Free energy of the Blume–Capel model on the bilayer square lattice with two types of bond

The infinite bilayer square lattice has sites A and B in each cell (x,y). With a bare letter meaning cell 0, the bonds of type 1 are the translates of A–A(1,0), A–A(0,1), B–B(1,0) and B–B(0,1); those of type 2 are the translates of A–B. Each site has a spin σ = +1, 0 or −1. The Boltzmann weight has a factor (3/2)^(σᵢσⱼ) for each bond of type 1, (4/5)^(σᵢσⱼ) for each bond of type 2 and (1/2)^(σᵢ²) for each site. Z sums these weights on a box of N sites with free boundaries. Bound p = lim (ln Z)/N, which is −βf per site.

Bounds are rounded outwards (lower ones down, upper ones up). Gaps and percentages come from the printed numbers, unless stated otherwise.

Give the states +, 0, − independent probabilities (1/4, 1/2, 1/4) on every site. By Gibbs–Bogoliubov, p is at least any state's entropy plus its mean log weight, here 1.0397 + (1/2) ln(1/2), so p ≥ 0.6931.

Order the sites by y, then x, then letter, and write the weight as a product of one factor W per site, which depends on that site and on a few earlier ones, its shield. Summing over the last site turns its W into a number R(shield), and so on backwards, so each site multiplies Z by between min R and max R. Moving a positive factor from some sites in one W to their translates in another leaves p unchanged, and can make R more even. Each site is numbered 0, and its shield 1, 2, … is the first k of its list, but always includes those before the semicolon, with which it interacts.
A: A(−1,0), A(0,−1); A(1,−1), B(−1,0), B(0,−1), B(1,−1), A(2,−1)
B: A, B(−1,0), B(0,−1); B(1,−1), B(2,−1), A(1,−1), A(−1,0)
Shield states are listed up to reversing all spins.

With nothing moved, only the sites that interact with site 0 matter.
A: W = (3/2)^(σ₀σ₁ + σ₀σ₂) · (1/2)^(σ₀²), so R(++) = 9/8 + 1 + 2/9 = 169/72, R(+0) = R(0+) = 3/4 + 1 + 1/3 = 25/12, R(+−) = R(00) = 2×1/2 + 1 = 2.
B: W = (3/2)^(σ₀σ₂ + σ₀σ₃) · (4/5)^(σ₀σ₁) · (1/2)^(σ₀²), so R(+++) = 2.178, R(++0) = R(+0+) = 2.017, R(++−) = R(+00) = R(+−+) = 2.025, R(+0−) = R(+−0) = 2.204, R(+−−) = 0.178 + 1 + 1.406 = 2.584, R(0++) = 2.347, R(0+0) = R(00+) = 2.083, R(0+−) = R(000) = 2×0.500 + 1 = 2.000.
Hence, rounding outwards, 2 × 2.000 ≤ e^(2p) ≤ 169/72 × 2.585, and 0.693 ≤ p ≤ 0.902.

At k = 3, move factors from 1 of A to 0 of A; 2 of A to 0 of A; 1,2 of A to 0,3 of A and 2,3 of A to 1,0 of A.
A: W = (3/2)^(σ₀σ₁ + σ₀σ₂) · (1/2)^(σ₀²) · (25/24)^(σ₀² − σ₁²) · (19/18)^(σ₀² − σ₂²) · (11/10)^(σ₀σ₃ − σ₁σ₂) · (39/38)^(σ₀σ₁ − σ₂σ₃), so R(+++) = 2.105, R(++0) = 2.073, R(++−) = 2.050, R(+0+) = 0.89375 + 0.96000 + 0.31166 ≈ 2.165, R(+00) = 2.115, R(+0−) = 2.076, R(+−+) = 2.164, R(+−0) = 2.101, R(+−−) = 0.500 + 0.975 + 0.574 = 2.049, R(0++) = 2.068, R(0+0) = 2.076, R(0+−) = 2.093, R(00+) = 2.105, R(000) = 2.100.
B: W = (3/2)^(σ₀σ₂ + σ₀σ₃) · (4/5)^(σ₀σ₁) · (1/2)^(σ₀²), so R(+++) = 2.178, R(++0) = R(+0+) = 2.017, R(++−) = R(+00) = R(+−+) = 2.025, R(+0−) = R(+−0) = 2.204, R(+−−) = 0.178 + 1 + 1.406 = 2.584, R(0++) = 2.347, R(0+0) = R(00+) = 2.083, R(0+−) = R(000) = 2×0.500 + 1 = 2.000.
Hence, rounding outwards, 2.049 × 2.000 ≤ e^(2p) ≤ 2.166 × 2.585, and 0.705 ≤ p ≤ 0.862.

At k = 4, move factors from 1 of A to 0 of A; 2 of A to 0 of A; 1,2 of A to 0,3 of A; 2,3 of A to 1,0 of A; 1,2 of B to 0,4 of A and 2,3 of B to 0,4 of B.
A: W = (3/2)^(σ₀σ₁ + σ₀σ₂) · (1/2)^(σ₀²) · (27/26)^(σ₀² − σ₁²) · (24/23)^(σ₀² − σ₀σ₄ − σ₂²) · (12/11)^(σ₀σ₃ − σ₁σ₂) · (38/37)^(σ₀σ₁ − σ₂σ₃). The 41 sums run from R(+−−−) = 0.522 + 0.980 + 0.541 = 2.043 to R(+0+−) = 0.91495 + 0.96296 + 0.29751 ≈ 2.175.
B: W = (3/2)^(σ₀σ₂ + σ₀σ₃) · (4/5)^(σ₀σ₁) · (1/2)^(σ₀²) · (24/23)^(σ₁σ₂) · (11/10)^(σ₀σ₄ − σ₂σ₃). The 41 sums run from R(0000) = 2×0.500 + 1 = 2.000 to R(+−−−) = 0.141 + 0.871 + 1.348 = 2.360.
Hence, rounding outwards, 2.042 × 2.000 ≤ e^(2p) ≤ 2.176 × 2.360, and 0.703 ≤ p ≤ 0.819.

Next, arbitrary moved factors are optimized for each side separately, the lower one by a local search. The upper bound is then the Markov entropy decomposition, which replaces the entropy per site by that of a site given its shield. Gaps are relative to Δ = p − 0.6365, the gain over uniformly random states, which is 0.108 at the midpoint of the best bounds.
k | shield states | p ≥ | p ≤ | gap/Δ | time
2 | 19 | 0.695 | 0.815 | 111% | 0.1 s
3 | 28 | 0.713 | 0.796 | 77% | 0.2 s
4 | 82 | 0.720 | 0.771 | 47% | 0.2 s
5 | 244 | 0.732 | 0.757 | 23% | 0.4 s
6 | 730 | 0.736 | 0.752 | 15% | 0.6 s
7 | 2,188 | 0.7394 | 0.7490 | 8.9% | 3 s

Adding B(0,−1) for A and B(2,−1) for B at k = 5 divides the gap by 2.0, while adding A(1,−1) for A at k = 3 removes 31% of it. The Bethe approximation, 0.7407, is not excluded by the bounds. At k = 5, the upper bound is 0.902 with nothing moved, 0.815 with one-site factors, 0.758 with pairs and 0.757 with triples, as with all factors. Leaving one site that doesn't interact with site 0 out of a k = 5 shield raises the unrounded upper bound by these shares of Δ: for A, A(1,−1) 12%, B(−1,0) 8.0%, B(0,−1) 9.6%; for B, B(1,−1) 14%, B(2,−1) 1.8%.

The local distribution that attains the k = 7 upper bound has, uncertified, ⟨σᵢσⱼ⟩ = 0.160 on type 1, ⟨σᵢσⱼ⟩ = −0.117 on type 2 and ⟨σᵢ²⟩ = 0.564, against 0, 0 and 0.500 in the product state. With the weight (1/2)^(σᵢ²) changed to w^(σᵢ²), w = 3/8 gives p ≤ 0.5990 and w = 2/3 gives p ≤ 0.9234. As p is convex in ln w, with slope ⟨σᵢ²⟩, chords to p ≥ 0.7394 prove 0.48 ≤ ⟨σᵢ²⟩ ≤ 0.64, averaged over sites.